Density-matrix bounds for carbon suboxide (C₃O₂) as C1–C2–C3 bends, (6e, 5o)

The model geometry is linear, with these bond lengths in Å: C1–O1, C3–O2 1.16; C1–C2, C2–C3 1.27. From there the angle C1–C2–C3 is set to θ = 90°, 105°, 120°, 135°, 150°, 165° and 180°, the two arms turning rigidly. At each point H is the Coulomb Hamiltonian of 6 electrons in the 5 natural orbitals of a ¹A₁ CASSCF/cc-pVDZ solution, with 14 inner orbitals (8 a₁, 6 b₂) kept full. This finite model is defined by its integrals in double precision, and its lower bounds say nothing about the continuum.

Orbitals at 165° (C2v labels; main atomic weights):
1 (b₁): π(C–C); C2 2p 51%, C1/C3 2p 45%
2 (a₂): π(C–O); O 2p 67%, C1/C3 2p 32%
3 (b₁): nonbonding π; O 2p 83%, C2 2p 13%
4 (a₂): π*(C–O); C1/C3 2p 65%, O 2p 30%
5 (b₁): π*(C–O, C–C); C1/C3 2p 43%, C2 2p 25%, non-valence 19%

E(θ) is H's lowest singlet eigenvalue, in millihartree (mEh) from −263.299 hartree. The correlation energy will mean its depth below the restricted Hartree–Fock solution of H that is reached from Φ, the closed-shell determinant of these orbitals with most weight in that state. How do the lower bounds hold up along this path, and do MP2 or coupled cluster fall below them?

Energy bounds are rounded outwards (lower ones down, upper ones up), and MP2, CCSD and CCSD(T) energies towards E. The bounds' gaps, and the percentages that follow, come from the printed numbers, and are rounded up where marked ≤.

⟨H⟩ is linear in the one- and two-electron density matrices (the moments), so its minimum under conditions that every state obeys is a lower bound, here certified in interval arithmetic. The minimizing moments are called the optimum. With annihilators a, occupations n = a†a and their total N, ⟨B†B⟩ ≥ 0 for any linear combination B of monomials aa (D), a†a† (Q) or a†a (G). For aaa (T1) or a†aa (T2), the three-electron terms cancel in ⟨B†B + BB†⟩ ≥ 0. The moments are spin-invariant, and obey the sum rules ⟨X(N − 6)⟩ = ⟨XS_z⟩ = 0 for X = 1 or a†a.

Full CI gives the trial state Ψ (¹A₁), which is numerically exact, so the gaps below are the lower bounds' own slack.
θ | natural occupations | weight of Φ | correlation energy | E ≤
90° | 2.00 1.97 1.97 0.04 0.02 | 0.97 | 42.8 | −5.640
105° | 1.99 1.97 1.96 0.05 0.02 | 0.97 | 44.0 | −28.502
120° | 1.99 1.97 1.96 0.05 0.02 | 0.96 | 45.0 | −40.018
135° | 1.99 1.97 1.96 0.05 0.02 | 0.96 | 45.9 | −45.040
150° | 1.99 1.97 1.96 0.05 0.02 | 0.96 | 46.5 | −46.939
165° | 1.99 1.97 1.96 0.05 0.02 | 0.96 | 46.9 | −47.677
180° | 1.99 1.97 1.96 0.06 0.02 | 0.96 | 47.0 | −47.950

Lower bounds, with each gap as a share of the correlation energy:
θ | DQ | DQG | DQG+T1 | DQG+T1+T2
90° | −22.63 (40%) | −7.083 (3.4%) | −5.819 (0.42%) | −5.641 (≤ 0.0024%)
105° | −45.99 (40%) | −30.006 (3.4%) | −28.714 (0.48%) | −28.503 (≤ 0.0023%)
120° | −57.95 (40%) | −41.545 (3.4%) | −40.254 (0.52%) | −40.019 (≤ 0.0023%)
135° | −63.33 (40%) | −46.580 (3.4%) | −45.292 (0.55%) | −45.041 (≤ 0.0022%)
150° | −65.47 (40%) | −48.488 (3.3%) | −47.203 (0.57%) | −46.940 (≤ 0.0022%)
165° | −66.34 (40%) | −49.230 (3.3%) | −47.948 (0.58%) | −47.679 (≤ 0.0043%)
180° | −66.65 (40%) | −49.504 (3.3%) | −48.223 (0.58%) | −47.952 (≤ 0.0043%)
mean seconds | 0.02 | 0.03 | 0.04 | 0.2

Next is the DQG optimum, uncertified. An eigenvalue is the least value of a condition's mean square over B with coefficients of norm 1 (– if above −10⁻⁵).
θ | DQG gap | largest difference from Ψ's occupations | T1 eigenvalue | T2 eigenvalue | gap closed by T1
90° | 1.443 | 0.0030 | −0.0029 | −0.0030 | 88%
105° | 1.504 | 0.0028 | −0.0030 | −0.0032 | 86%
120° | 1.527 | 0.0026 | −0.0029 | −0.0032 | 85%
135° | 1.540 | 0.0026 | −0.0028 | −0.0032 | 84%
150° | 1.549 | 0.0027 | −0.0027 | −0.0032 | 83%
165° | 1.553 | 0.0027 | −0.0026 | −0.0032 | 83%
180° | 1.554 | 0.0027 | −0.0026 | −0.0032 | 82%

At 90°, Ψ has the leading weights |22200⟩ 0.967, |21111⟩ 0.012, |22020⟩ 0.0079 (digits are occupations of that point's natural orbitals, in order). The DQG optimum violates T1, for example on orbitals 1 [π(C–C)], 2 [π(C–O)], 3 [nonbonding π], 4 [π*(C–O)] and 5 [π*(C–C)]. Take B₁ = a₃↑a₂↓a₁↑, B₂ = a₃↓a₂↑a₁↑ and B₃ = a₅↓a₄↑a₁↑ (braces are anticommutators).
rounded mean of | Ψ | DQG
{B₁†, B₁} = n₁↑n₂↓n₃↑ + (1−n₁↑)(1−n₂↓)(1−n₃↑) = 1 − n₁↑ − n₂↓ − n₃↑ + n₁↑n₂↓ + n₁↑n₃↑ + n₂↓n₃↑ | 0.9738 | 0.9747
{B₂†, B₂} = n₁↑n₂↑n₃↓ + (1−n₁↑)(1−n₂↑)(1−n₃↓) | 0.9736 | 0.9736
{B₃†, B₃} = n₁↑n₄↑n₅↓ + (1−n₁↑)(1−n₄↑)(1−n₅↓) | 0.0065 | 0.0053
{B₁†, B₂} = [n₁↑ + (1−n₁↑)]a†₂↓a†₃↑a₃↓a₂↑ = a†₂↓a†₃↑a₃↓a₂↑ | −0.0061 | −0.0062
{B₁†, B₃} = [n₁↑ + (1−n₁↑)]a†₂↓a†₃↑a₅↓a₄↑ = a†₂↓a†₃↑a₅↓a₄↑ | −0.0518 | −0.0494
{B₂†, B₃} = [n₁↑ + (1−n₁↑)]a†₂↑a†₃↓a₅↓a₄↑ = a†₂↑a†₃↓a₅↓a₄↑ | 0.0586 | 0.0604
For B = B₁ − B₂ + 15B₃, the last column gives ⟨B†B + BB†⟩ = 0.9747 + 0.9736 + 225×0.0053 + 2×0.0062 − 30×0.0494 − 30×0.0604 = −0.1408, against 0.1101 in Ψ. Alone, this 3×3 block, the better of two tried, gives E ≥ −6.953, closing 9.0% of the gap.

At 165°, Ψ has the leading weights |22200⟩ 0.961, |21111⟩ 0.013, |22020⟩ 0.012. The DQG optimum violates T1, for example on orbitals 1 [π(C–C)], 2 [π(C–O)], 3 [nonbonding π], 4 [π*(C–O)] and 5 [π*(C–O, C–C)]. Take B₁ = a₃↑a₂↓a₁↑, B₂ = a₃↓a₂↑a₁↑ and B₃ = a₅↓a₄↑a₁↑.
rounded mean of | Ψ | DQG
{B₁†, B₁} = n₁↑n₂↓n₃↑ + (1−n₁↑)(1−n₂↓)(1−n₃↑) = 1 − n₁↑ − n₂↓ − n₃↑ + n₁↑n₂↓ + n₁↑n₃↑ + n₂↓n₃↑ | 0.9681 | 0.9688
{B₂†, B₂} = n₁↑n₂↑n₃↓ + (1−n₁↑)(1−n₂↑)(1−n₃↓) | 0.9678 | 0.9676
{B₃†, B₃} = n₁↑n₄↑n₅↓ + (1−n₁↑)(1−n₄↑)(1−n₅↓) | 0.0070 | 0.0062
{B₁†, B₂} = [n₁↑ + (1−n₁↑)]a†₂↓a†₃↑a₃↓a₂↑ = a†₂↓a†₃↑a₃↓a₂↑ | −0.0065 | −0.0068
{B₁†, B₃} = [n₁↑ + (1−n₁↑)]a†₂↓a†₃↑a₅↓a₄↑ = a†₂↓a†₃↑a₅↓a₄↑ | −0.0518 | −0.0504
{B₂†, B₃} = [n₁↑ + (1−n₁↑)]a†₂↑a†₃↓a₅↓a₄↑ = a†₂↑a†₃↓a₅↓a₄↑ | 0.0623 | 0.0655
For B = B₁ − B₂ + 15B₃, the last column gives ⟨B†B + BB†⟩ = 0.9688 + 0.9676 + 225×0.0062 + 2×0.0068 − 30×0.0504 − 30×0.0655 = −0.1320, against 0.1009 in Ψ. Alone, this 3×3 block gives E ≥ −49.161, closing 4.4% of the gap.

That optimum also violates T2, for example on orbitals 2 [π(C–O)] and 3 [nonbonding π]. For B = a†₃↓a₃↑a₂↑, {B†, B} = n₂↑n₃↑(1−n₃↓) + (1−n₂↑)(1−n₃↑)n₃↓ = n₃↓ + n₂↑n₃↑ − n₂↑n₃↓ − n₃↑n₃↓ has the mean 0.0003 in Ψ, but −0.0005 in that optimum. Alone, this inequality gives E ≥ −49.202, closing 1.8% of the gap.

At 180°, where the DQG gap is largest in mEh, Ψ has the leading weights |22200⟩ 0.961, |21111⟩ 0.014, |22020⟩ 0.012. The DQG optimum violates T1, for example on orbitals 1 [π(C–C)], 2 [π(C–O)], 3 [nonbonding π], 4 [π*(C–O)] and 5 [π*(C–O, C–C)]. Take B₁ = a₃↑a₂↓a₁↑, B₂ = a₃↓a₂↑a₁↑ and B₃ = a₅↓a₄↑a₁↑.
rounded mean of | Ψ | DQG
{B₁†, B₁} = n₁↑n₂↓n₃↑ + (1−n₁↑)(1−n₂↓)(1−n₃↑) = 1 − n₁↑ − n₂↓ − n₃↑ + n₁↑n₂↓ + n₁↑n₃↑ + n₂↓n₃↑ | 0.9679 | 0.9686
{B₂†, B₂} = n₁↑n₂↑n₃↓ + (1−n₁↑)(1−n₂↑)(1−n₃↓) | 0.9676 | 0.9674
{B₃†, B₃} = n₁↑n₄↑n₅↓ + (1−n₁↑)(1−n₄↑)(1−n₅↓) | 0.0070 | 0.0063
{B₁†, B₂} = [n₁↑ + (1−n₁↑)]a†₂↓a†₃↑a₃↓a₂↑ = a†₂↓a†₃↑a₃↓a₂↑ | −0.0066 | −0.0068
{B₁†, B₃} = [n₁↑ + (1−n₁↑)]a†₂↓a†₃↑a₅↓a₄↑ = a†₂↓a†₃↑a₅↓a₄↑ | 0.0519 | 0.0505
{B₂†, B₃} = [n₁↑ + (1−n₁↑)]a†₂↑a†₃↓a₅↓a₄↑ = a†₂↑a†₃↓a₅↓a₄↑ | −0.0625 | −0.0657
For B = B₁ − B₂ − 15B₃, the last column gives ⟨B†B + BB†⟩ = 0.9686 + 0.9674 + 225×0.0063 + 2×0.0068 − 30×0.0505 − 30×0.0657 = −0.1189, against 0.0917 in Ψ. Alone, this 3×3 block gives E ≥ −49.437, closing 4.3% of the gap.

MP2, CCSD (iterated from the CISD amplitudes) and CCSD(T) are floating-point values for the same H, on the restricted Hartree–Fock solution that Φ relaxes to.
θ | HOMO–LUMO gap (hartree) | MP2 | CCSD | CCSD(T)
90° | 0.71 | 7.9 | −5.527 | −5.615
105° | 0.67 | −14.5 | −28.386 | −28.477
120° | 0.64 | −25.6 | −39.896 | −39.991
135° | 0.63 | −30.3 | −44.913 | −45.012
150° | 0.62 | −31.9 | −46.808 | −46.910
165° | 0.61 | −32.4 | −47.544 | −47.648
180° | 0.61 | −32.7 | −47.816 | −47.921
All the values shown lie above the upper bounds, and so above E.

One point's lower bound and another's upper bound enclose E(90°) − E(180°), which the trial energies put at 42.31.
conditions | at least | at most | width over that
DQG | −7.083 − (−47.950) = 40.867 | −5.640 − (−49.504) = 43.864 | 7.1%
DQG+T1 | −5.819 − (−47.950) = 42.131 | −5.640 − (−48.223) = 42.583 | 1.1%
DQG+T1+T2 | −5.641 − (−47.950) = 42.309 | −5.640 − (−47.952) = 42.312 | 0.0071%
DQG+T1 proves that 180° is the lowest of these points in this orbital space, whereas DQG cannot rule out 150° or 165°.